Free energy of a spin-1/2 Heisenberg cluster of seven sites

Quantum spins a, b, c, d, e, f, g of size 1/2 have H = ΣJ S·S′ = a·b + a·f + b·c + b·g + c·d + d·e + e·f + f·g. With ħ and Boltzmann's constant 1, bound F = −T ln Z at T = 1.

Bounds are rounded outwards (lower ones down, upper ones up), and the gaps between them come from the printed numbers.

There are 2⁷ = 128 states. With X = S(S + 1) = 3/4, the means mₙ of Hⁿ over them are m₁ = 0, m₂ = ΣJ²XX′/3 = (8×(3/4)²)/3 = 3/2 and, with no triangles, m₃ = −ΣJ³XX′/6 = −(8×(3/4)²)/6 = −3/4. Exact integer traces give the next ones as 93/16, −525/64, 9369/256, −21567/256.

Adding angular momenta, b·(a + c + g) ≥ −5/4, f·(a + e + g) ≥ −5/4 and d·(c + e) ≥ −1, so H ≥ −7/2. Parallel spins give the ceiling 2.

Z/128 is the mean over the spectrum of φ(x) = exp(−x), whose derivatives alternate in sign. A Gauss, Radau or Lobatto rule replaces the spectrum by a few weighted nodes with the same first K moments. It fixes none, one or both of those two ends as nodes, and the others are the roots of an orthogonal polynomial. By Hermite's remainder it overestimates Z if it has a node at −7/2, and otherwise underestimates it.
K = 2: Radau gives (6/55) φ(−7/2) + (49/55) φ(3/7) ≈ 3.613 + 0.580, so F ≥ −6.286.
   Radau gives (8/11) φ(−3/4) + (3/11) φ(2) ≈ 1.540 + 0.037, so F ≤ −5.307.
K = 3: Lobatto gives (42/781) φ(−7/2) + 0.7499 φ(−3/11) + (54/275) φ(2) ≈ 1.7809 + 0.9850 + 0.0266, so F ≥ −5.879.
   Gauss, from the roots of 2x² + x − 3, gives (2/5) φ(−3/2) + (3/5) φ(1) ≈ 1.7927 + 0.2207, so F ≤ −5.551.
K = 4: Radau, from the roots of 144x² − 47x − 165, gives (102/3527) φ(−7/2) + 0.5120 φ(−0.9196) + 0.4591 φ(1.246) ≈ 0.958 + 1.284 + 0.132, so F ≥ −5.717.
   Radau, from the roots of 56x² + 96x − 33, gives 0.22628 φ(−2.0078) + 0.6406 φ(0.2935) + (51/383) φ(2) ≈ 1.685 + 0.478 + 0.018, so F ≤ −5.631.
K = 5: Lobatto, from the roots of 2536x² + 1962x − 2145, gives 0.018772 φ(−7/2) + 0.34016 φ(−1.3846) + 0.53665 φ(0.6109) + 0.10442 φ(2) ≈ 0.622 + 1.358 + 0.291 + 0.014, so F ≥ −5.679.
   Gauss, from the roots of 136x³ + 178x² − 438x − 165, gives 0.1232 φ(−2.429) + 0.5448 φ(−0.3417) + 0.3320 φ(1.462) ≈ 1.398 + 0.767 + 0.077, so F ≤ −5.659.
K = 6: Radau, from the roots of 7304x³ − 334x² − 20294x + 2475, gives 0.01438 φ(−7/2) + 0.2357 φ(−1.703) + 0.5106 φ(0.1224) + 0.2393 φ(1.626) ≈ 0.476 + 1.294 + 0.452 + 0.047, so F ≥ −5.672.
   Radau, from the roots of 6072x³ + 17566x² − 3066x − 13035, gives 0.06354 φ(−2.799) + 0.4005 φ(−0.9237) + 0.4481 φ(0.8302) + 0.08789 φ(2) ≈ 1.044 + 1.009 + 0.195 + 0.012, so F ≤ −5.667.

Twenty traces took <0.01 s. Gaps are relative to −T ln 128 − F, which is 0.817 at the last row's midpoint.
K | F ≥ | F ≤ | gap
6 | −5.6713 | −5.6674 | 0.48%
7 | −5.66960 | −5.66893 | 0.082%
8 | −5.669389 | −5.669292 | 0.012%
9 | −5.669341 | −5.669328 | 0.0016%
10 | −5.6693358 | −5.6693341 | 0.00021%
11 | −5.66933457 | −5.66933444 | 1.6×10⁻⁵%
For the lower bound at K = 6, the bond-by-bond floor −6 gives −5.6833, and the floor −3.35 from a certified diagonalization gives −5.6707.

The susceptibility has χT = tr M²e^(−H/T)/Z, with M = ΣSᶻ. The same rules bound that trace, on the spectrum weighted by M², and it is divided by the opposite bound on Z. The mean of M² over all states is ΣX/3 = 7/4, that of M²H is (2/9)ΣJXX′ = 1, and higher powers of H give 45/16, 43/16, 289/32, 1901/256. With K = 12:
T | F ≥ | F ≤ | χT ≥ | χT ≤
4 | −19.603 | −19.602 | 1.507 | 1.508
2 | −10.104 | −10.103 | 1.283 | 1.284
1 | −5.670 | −5.669 | 0.917 | 0.918
1/2 | −3.962 | −3.961 | 0.500 | 0.501
1/4 | −3.538 | −3.535 | 0.277 | 0.286